First stop band of a dielectric stack of six layers

An infinite stack of period 1 has thicknesses d = 0.3, 0.1, 0.3, 0.05, 0.15 and 0.1 and permittivities ε = 2.25, 2, 4, 5, 16 and 3. Let ν be the period over the vacuum wavelength, and λ = (2πν)². At normal incidence −(p u′)′ = λ w u, with p = 1 and w = ε. Bound the edges ν₁ and ν₂ of the first gap.

Bounds are rounded outwards (lower ones down, upper ones up). Percentages come from the printed numbers, and those after “at least” are rounded down.

The edges are the two lowest antiperiodic eigenvalues λⱼ = 1/xⱼ, and by Hadamard's theorem the period's transfer matrix has (2 + tr T)/4 = Π(1 − λxⱼ). A layer with r = d/p, m = wd and φ² = λrm multiplies (u, pu′) by [[cos φ, r sin φ/φ], [−λm sin φ/φ, cos φ]]. The running product T is a power series with exact rational coefficients, shown here cut short and rounded:

through layer | r | m | T₁₁ | T₁₂ | T₂₁ | T₂₂
1 | 0.3 | 0.675 | 1 − 0.10125λ + 0.0017086λ² | 0.3 − 0.010125λ | −0.675λ + 0.022781λ² | 1 − 0.10125λ + 0.0017086λ²
2 | 0.1 | 0.2 | 1 − 0.17875λ + 0.0052409λ² | 0.4 − 0.023583λ | −0.875λ + 0.050448λ² | 1 − 0.17125λ + 0.0049628λ²
3 | 0.3 | 1.2 | 1 − 0.62125λ + 0.073700λ² | 0.7 − 0.16496λ | −2.075λ + 0.49445λ² | 1 − 0.83125λ + 0.098288λ²
4 | 0.05 | 0.25 | 1 − 0.73125λ + 0.10253λ² | 0.75 − 0.211λ | −2.325λ + 0.66325λ² | 1 − 1.0125λ + 0.14509λ²
5 | 0.15 | 2.4 | 1 − 1.26λ + 0.35997λ² | 0.9 − 0.506875λ | −4.725λ + 2.9808λ² | 1 − 2.9925λ + 0.94714λ²
6 | 0.1 | 0.3 | 1 − 1.7475λ + 0.67934λ² | 1 − 0.820125λ | −5.025λ + 3.4311λ² | 1 − 3.2775λ + 1.1455λ²

The full, unrounded product has
(2 + tr T)/4 ≈ 1 − 1.25625 λ + 0.456205 λ² − 0.0653877 λ³ + 0.00501671 λ⁴ − 0.000239655 λ⁵ + …

The xⱼ are the Green's operator's eigenvalues, all positive, and Newton's identities give its traces sₙ = Σ xⱼⁿ:
s₁ = Σr Σm/4 = 1×5.025/4 = 1.25625
s₂ ≈ 1.25625 s₁ − 0.456205 × 2 ≈ 0.665754
s₃ ≈ 1.25625 s₂ − 0.456205 s₁ + 0.0653877 × 3 ≈ 0.459409
s₄ ≈ 1.25625 s₃ − 0.456205 s₂ + 0.0653877 s₁ − 0.00501671 × 4 ≈ 0.335489
s₅ ≈ 1.25625 s₄ − 0.456205 s₃ + 0.0653877 s₂ − 0.00501671 s₁ + 0.000239655 × 5 ≈ 0.250302

Since x₁ ≤ s₁, ν₁ ≥ 0.141 (Lyapunov, Krein). The ratio sₙ/sₙ₋₁ bounds x₁ from below, being a weighted mean of the xⱼ. Likewise the roots of (s₃ − xs₂)(s₅ − xs₄) = (s₄ − xs₃)² are Ritz values, and bound x₁ and x₂ from below. From these s₂ to s₅, x² − 1.0176x + 0.19828 ≈ 0, so x₁ ≥ 0.75496 and x₂ ≥ 0.262. Each leaves less of s₅ for the other: x₁⁵ + x₂⁵ ≤ s₅, with x₂ ≤ x₁, gives x₁ ≤ 0.75730 and x₂ ≤ 0.348. The exact traces confirm all four. Without rounding, in terms of ν = 1/(2π√x), and ending at other traces, against a true gap of about 0.10951 (uncertified, from the roots of 2 + tr T):

last trace | ν₁ | ν₂ | share of the gap proved
1 | ≥ 0.141 | ≥ 0.200 | none
2 | [0.176, 0.219] | ≥ 0.209 | none
3 | [0.181, 0.192] | ≥ 0.223 | 28.3%
4 | [0.1824, 0.1852] | [0.240, 0.452] | 50.0%
5 | [0.18289, 0.18318] | [0.270, 0.311] | 79.3%
6 | [0.182960, 0.182980] | [0.2872, 0.2952] | 95.2%
7 | [0.1829659, 0.1829672] | [0.2915, 0.2929] | 99.1%
8 | [0.1829662, 0.1829664] | [0.29232, 0.29255] | 99.9%
9 | [0.1829662, 0.1829663] | [0.292451, 0.292489] | 99.98%

Nine traces take 49 ms and forbid 0.1829663 < ν < 0.292451, a band 46% as wide as its central frequency. By their upper bounds, the two edges supply at least 60% and 23% of s₁, and 94% and 5.6% of s₃. The travel time is Σ√(rm) ≈ 0.450 + 0.141 + 0.600 + 0.112 + 0.600 + 0.173, so Bragg's condition gives ν ≈ 0.241, inside the gap.